Electrons at fillings 1/6, 3/10 and 1/2 of the n = 2 Landau level, in an inversion layer

Spin-polarized electrons on the infinite plane are confined to the n = 2 Landau level, with ν particles per flux quantum. Lengths are in magnetic lengths ℓ, and energies in e²/ℓ. The Coulomb law is averaged over a frozen Fang–Howard profile of density ∝ z² exp(−z/0.15). The pair potential v(r) has the transform v̂(k) = (2π/k)(8 + 1.35k + 0.0675k²)/(8(1 + 0.15k)³). The level's form factor is F = 1 − x + (1/8)x², with x = k². We bound ε, the least interaction energy per particle less the uniform mean field, in this projected model.

Bounds are rounded outwards: lower ones and their terms down, and upper ones (the trial states' energies) up. Gaps and percentages come from the printed numbers.

The guiding centres Rⱼ have a structure factor s = ⟨|Σⱼ exp(ik·Rⱼ)|²⟩/N ≥ 0, averaged over angles and without the mean density's peak. Write x = k² and [f] = ∫s f exp(−x/2) dx. A particle has on average aₘ = 2ν − 2(−1)ᵐ + [Lₘ] ≥ 0 partners of relative angular momentum m, with Laguerre's Lₘ(x). The statistics make aₘ = 0 for even m. With U = (1 − x + (1/8)x²)² v̂/(4π), ε = ε₀ + [U]/2, where ε₀ = −½∫U exp(−x/2) dx = −0.31527, rounded down. Since s ≥ 0, any W ≤ U has [W] ≤ [U]. A certificate is a W whose moment the constraints bound from below. Interval arithmetic proves each inequality for all x > 0.

Those are the pair constraints. For three-fermion operators O, ⟨O†O + OO†⟩ ≥ 0 gives matrix conditions on the same unknowns. T2 is for a pair with odd m and a hole with angular momentum j about it, up to some m + j. Its diagonal is aₘ/4 + [ψ] ≥ 1, where ψ = 2(i!/(i + l)!) xˡ Lᵢ⁽ˡ⁾(x)² exp(−x/2), i = min(m, j) and l = |m − j|. T1 is for three particles, up to some total angular momentum, and starts with 3a₁ + a₃ ≥ 16 − 16/(3ν).

ν = 1/6.
W = 0.0515L₀ + 0.0248L₂ + 0.0163L₃ + 0.0364L₄ + 0.0106L₅ = 0.1396 − 0.2971x + 0.3981x²/2 − 0.2679x³/6 + 0.0894x⁴/24 − 0.0106x⁵/120 ≤ U

x | 0.5 | 1.2 | 2 | 5.2 | 7 | 13.2
U | 0.1657 | 0.0001 | 0.0623 | 0.0871 | 0.0016 | 5.906
W | 0.0355 | 0.0001 | 0.0412 | 0.0866 | −0.0425 | 5.897

So [W] = 0.1716 − 0.2792ν + 0.0163a₃ + 0.0106a₅, and ε ≥ −0.31527 + 0.06253 = −0.25274.

ν = 3/10. Use T2 for m = 3 and j = 2, with ψ = (2/3)x(3 − 3x + (1/2)x²)² exp(−x/2). The optimum with pair constraints alone violates it, with a₃/4 + [ψ] = 0.788.
W = 0.0506L₀ + 0.0193L₂ + 0.020525L₃ + 0.0374L₄ + 0.0083L₅ + 0.0217ψ = 0.136125 − 0.291275x + 0.388275x²/2 − 0.253125x³/6 + 0.0789x⁴/24 − 0.0083x⁵/120 + 0.0217ψ ≤ U

x | 0.5 | 1.2 | 2 | 4 | 7 | 10 | 15
U | 0.1657 | 0.0001 | 0.0623 | 0.1560 | 0.0016 | 0.9779 | 11.60
W | 0.0488 | 0.00004 | 0.0537 | 0.1558 | −0.0004 | 0.9236 | 11.57

So [W] = 0.17865 − 0.27225ν + 0.0151a₃ + 0.0083a₅ + 0.0217(a₃/4 + [ψ] − 1), and ε ≥ −0.31527 + 0.04848 = −0.26679.

ν = 1/2. Use T2 for m = 1 and j = 1, with ψ = 2(1 − x)² exp(−x/2). The optimum with pair constraints alone violates it, with a₁/4 + [ψ] = 0.822.
W = 0.0249L₀ + 0.011075L₁ + 0.0138L₂ + 0.0258L₄ + 0.005L₅ + 0.0443ψ = 0.080575 − 0.166875x + 0.2186x²/2 − 0.1532x³/6 + 0.0508x⁴/24 − 0.005x⁵/120 + 0.0443ψ ≤ U

x | 0.5 | 1.2 | 2 | 4 | 5.8 | 10 | 15.6
U | 0.1657 | 0.0001 | 0.0623 | 0.1560 | 0.0424 | 0.9779 | 14.11
W | 0.0387 | −0.0002 | 0.0449 | 0.1349 | 0.0419 | 0.8568 | 14.01

So [W] = 0.14115 − 0.16115ν + 0.005a₅ + 0.0443(a₁/4 + [ψ] − 1), and ε ≥ −0.31527 + 0.03028 = −0.28499.

Upper bounds come from Hartree–Fock states. Uniform occupation gives νε₀, and each density wave adds its direct energy less its exchange.

State | ν = 1/6 | ν = 3/10 | ν = 1/2
uniform occupation | −0.0525 | −0.0945 | −0.1576
stripes | −0.1981 (period 6.3) | −0.2307 (period 6.2) | −0.2601 (period 6.2)
triangular Wigner crystal | −0.2258 | −0.2246 | −0.2457
triangular crystal of 2-particle bubbles | −0.1989 | −0.2442 | −0.2528
triangular crystal of 3-particle bubbles | −0.1404 | −0.2306 | −0.2600
triangular crystal of 4-particle bubbles | – | −0.2005 | −0.2585

Optimized lower bounds follow, first from the pair constraints up to a given m, and last with one group of them left out.

Constraints | ν = 1/6 | ν = 3/10 | ν = 1/2 | Time
s ≥ 0 alone | −0.3153 | −0.3153 | −0.3153 | –
m ≤ 1 | −0.3153 | −0.3153 | −0.3153 | 0.2 s
m ≤ 3 | −0.3153 | −0.3153 | −0.3153 | 0.2 s
m ≤ 5 | −0.2526 | −0.2702 | −0.2884 | 0.06 s
m ≤ 7 | −0.2440 | −0.2667 | −0.2881 | 0.1 s
m ≤ 11 | −0.2428 | −0.2665 | −0.2879 | 0.1 s
m ≤ 15 | −0.2427 | −0.2663 | −0.2878 | 0.2 s
m ≤ 19 | −0.2425 | −0.2663 | −0.2878 | 0.2 s
pairs and T1 to 15 | −0.2425 | −0.2663 | −0.2794 | 0.3 s
pairs and T2 to 4 | −0.2425 | −0.2660 | −0.2841 | 0.2 s
pairs and T2 to 10 | −0.2423 | −0.2636 | −0.2797 | 0.5 s
pairs and T1 to 15 and T2 to 16 | −0.2419 | −0.2621 | −0.2771 | 1.7 s
m ≤ 19 without the statistics' zeros | −0.2426 | −0.2666 | −0.2882 | –
m ≤ 19 without aₘ ≥ 0 | −0.2699 | −0.2772 | −0.2881 | –

With gaps relative to the best trial state's gain over uniform occupation:
At ν = 1/6, −0.2419 ≤ ε ≤ −0.2258 (9.3%); T1 and T2 close 3.6% of the gap that pairs leave.
At ν = 3/10, −0.2621 ≤ ε ≤ −0.2442 (12%); T1 and T2 close 19% of the gap that pairs leave.
At ν = 1/2, −0.2771 ≤ ε ≤ −0.2601 (17%); T1 and T2 close 39% of the gap that pairs leave.

The first amplitudes at the relaxations' optima are uncertified, and 0 means under 0.0005.

m | 1 | 3 | 5 | 7
pseudopotential Vₘ | 0.353 | 0.307 | 0.253 | 0.203
ν = 1/6: aₘ with pair constraints | 0 | 0 | 0 | 0
with T1 and T2 | 0 | 0 | 0 | 0
in the best trial state | 0.003 | 0.05 | 0.29 | 0.81
ν = 3/10: aₘ with pair constraints | 1.02 | 0 | 0 | 0.58
with T1 and T2 | 1.06 | 0 | 0.01 | 2.35
in the best trial state | 1.02 | 0.20 | 0.74 | 1.33
ν = 1/2: aₘ with pair constraints | 2.11 | 0.88 | 0 | 5.42
with T1 and T2 | 1.86 | 1.26 | 1.06 | 2.66
in the best trial state | 1.96 | 1.29 | 1.61 | 1.96